A sum of squares for the transverse-field Ising model on an infinite sawtooth chain

Each site has a spin ½ with Pauli matrices X, Y, Z, and a string is a product of these. H is the sum of h over all shifts of the site numbers by multiples of 2. Enclose the ground-state energy per cell, e₀, for
  (a) h = Z₁Z₂ + Z₁Z₃ + 3Z₂Z₃ − 2X₁ − X₂
  (b) h = −4Z₁Z₂ − 2Z₁Z₃ − 4Z₂Z₃ − 3X₁ − 5X₂
  (c) h = −2Z₁Z₂ − Z₁Z₃ − Z₂Z₃ − 5X₁ − X₂

Bounds are rounded outwards (lower ones down, upper ones up). Unless stated otherwise, percentages come from the rounded numbers as printed.

(a) Giving each term its own lowest eigenvalue, e₀ ≥ −8. The aim is to write the energy as a constant plus squares A†A, whose means cannot be negative. H is unchanged by shifts. Average the ground state over them, and write ≃ between operators that then have equal means. In A†A, two strings with real coefficients leave a cross term only if they commute, and a relative factor i reverses that. Take
  A₁ = 3 + Z₁Z₂ + 2Z₂Z₃ − 2X₂
    A₁² = 18 + 6Z₁Z₂ + 12Z₂Z₃ − 12X₂ + 4Z₁Z₃
  A₂ = 4 + Z₁Z₃ + 3Z₂Z₃ − 3X₃
    A₂² = 35 + 8Z₁Z₃ + 24Z₂Z₃ − 24X₃ + 6Z₁Z₂ ≃ 35 + 8Z₁Z₃ + 24Z₂Z₃ − 24X₁ + 6Z₁Z₂
Let W = A₁² + A₂², and compare it with the energy term by term:
operator | coefficient in W | in 12h
Z₁Z₂ | 6 + 6 = 12 | 12
Z₁Z₃ | 4 + 8 = 12 | 12
Z₂Z₃ | 12 + 24 = 36 | 36
X₁ | −24 | −24
X₂ | −12 | −12
1 | 18 + 35 = 53 | 0
So 12h ≃ W − 53. As ⟨W⟩ ≥ 0, e₀ ≥ −53/12 ≥ −4.4167.

For an upper bound, start from the state with X₁ = X₂ = 1, repeated every two sites. With c = cos θ and s = sin θ, U = exp(iθG/2) has U†PU = cP + i·sPG if P anticommutes with G. Apply U, with all its repeats, in turn for
  G = Z₂Y₃, c₁ = 21/29, s₁ = −20/29
  G = Z₁Y₂, c₂ = 40/41, s₂ = −9/41
Only products of the fixed strings have nonzero means in the starting state, so ⟨Z₁Z₂⟩ = c₁s₂ = −189/1189, ⟨Z₁Z₃⟩ = 0, ⟨Z₂Z₃⟩ = s₁c₂ = −800/1189, ⟨X₁⟩ = ⟨X₂⟩ = c₁c₂ = 840/1189. This gives ⟨h⟩ = −189/1189 + 3·(−800/1189) − 2·(840/1189) − 840/1189 = −5109/1189 ≤ −4.2968.

Hence −4.4167 ≤ e₀ ≤ −4.2968, a gap of 2.8% of the trial energy's depth below the spectrum's mean (at 0). A ring of 12 sites gives −4.309 (uncertified). Of the unrounded lower bound's slack in that ring, in shares rounded to add up, the squares in turn hold 44%, 56%.

(b) Term by term, e₀ ≥ −18. Average as before. Take
  A₁ = 9 − 5Z₁Z₂ − 2Z₂Z₃ − 5X₂
    A₁² = 135 − 90Z₁Z₂ − 36Z₂Z₃ − 90X₂ + 20Z₁Z₃
  A₂ = 3 + Z₁Z₂ − 3Z₁Z₃ − 3X₃ − iZ₂Y₃
    A₂†A₂ = 29 + 6Z₁Z₂ − 18Z₁Z₃ − 18X₃ − 12Z₂Z₃ ≃ 29 + 6Z₁Z₂ − 18Z₁Z₃ − 18X₁ − 12Z₂Z₃
Let W = A₁² + 3A₂†A₂:
operator | in W | in 18h
Z₁Z₂ | −90 + 3·6 = −72 | −72
Z₁Z₃ | 20 + 3·(−18) = −34 | −36
Z₂Z₃ | −36 + 3·(−12) = −72 | −72
X₁ | 3·(−18) = −54 | −54
X₂ | −90 | −90
1 | 135 + 3·29 = 222 | 0
So 18h ≃ W − 222 − 2Z₁Z₃. As ⟨W⟩ ≥ 0 and no string's mean exceeds 1 in size, e₀ ≥ (−222 − 2)/18 = −112/9 ≥ −12.4445.

For an upper bound, take these blocks side by side (unnormalized, with Z = 1 on ↑), repeated every two sites:
  7|↑⟩ + |↓⟩ on site 1, with ⟨X₁⟩ = 7/25, ⟨Z₁⟩ = 24/25
  3|↑⟩ + |↓⟩ on site 2, with ⟨X₂⟩ = 3/5, ⟨Z₂⟩ = 4/5
A term's mean is the product of its parts' means in the blocks. This gives ⟨h⟩ = −4·(24/25)·(4/5) − 2·(24/25)·(24/25) − 4·(4/5)·(24/25) − 3·(7/25) − 5·(3/5) = −11.8272.

Hence −12.4445 ≤ e₀ ≤ −11.8272, a gap of 5.2% of the trial energy's depth below the spectrum's mean (at 0). A ring of 12 sites gives −11.883. The squares hold 24%, 74%, and the leftover terms 2%.

(c) Term by term, e₀ ≥ −10. Average as before. Take
  A₁ = 11 − 2Z₂Z₃ − 4Z₃Z₄ − 2Z₃Z₅ − 9X₃
    A₁² = 226 − 44Z₂Z₃ − 88Z₃Z₄ − 44Z₃Z₅ − 198X₃ + 16Z₂Z₄ + 8Z₂Z₅ + 16Z₄Z₅ ≃ 226 − 28Z₂Z₃ − 88Z₁Z₂ − 44Z₁Z₃ − 198X₁ + 16Z₂Z₄ + 8Z₂Z₅
  A₂ = 4Z₂ − 2Z₃ − 2Z₄ − Z₅ − 4iY₂
    A₂†A₂ = 41 − 16Z₂Z₃ − 16Z₂Z₄ − 8Z₂Z₅ − 32X₂ + 8Z₃Z₄ + 4Z₃Z₅ + 4Z₄Z₅ ≃ 41 − 12Z₂Z₃ − 16Z₂Z₄ − 8Z₂Z₅ − 32X₂ + 8Z₁Z₂ + 4Z₁Z₃
Let W = A₁² + A₂†A₂:
operator | in W | in 40h
Z₁Z₂ | −88 + 8 = −80 | −80
Z₁Z₃ | −44 + 4 = −40 | −40
Z₂Z₃ | −28 − 12 = −40 | −40
X₁ | −198 | −200
X₂ | −32 | −40
Z₂Z₄ | 16 − 16 = 0 | 0
Z₂Z₅ | 8 − 8 = 0 | 0
1 | 226 + 41 = 267 | 0
So 40h ≃ W − 267 − 2X₁ − 8X₂. Thus e₀ ≥ (−267 − 2 − 8)/40 = −6.925.

For an upper bound, take the state, repeated every two sites:
  4|↑↑⟩ + |↑↓⟩ + 2|↓↑⟩ + |↓↓⟩ on sites 1 and 2, with ⟨X₁⟩ = ⟨Z₂⟩ = 9/11, ⟨Z₁⟩ = ⟨X₂⟩ = ⟨Z₁Z₂⟩ = 6/11
This gives ⟨h⟩ = −2·(6/11) − (6/11)·(6/11) − (9/11)·(6/11) − 5·(9/11) − 6/11 = −783/121 ≤ −6.4710.

Hence −6.925 ≤ e₀ ≤ −6.4710, a gap of 7.0% of the trial energy's depth below the spectrum's mean (at 0). A ring of 12 sites gives −6.594. The squares hold 27%, 58%, and the leftover terms 15%.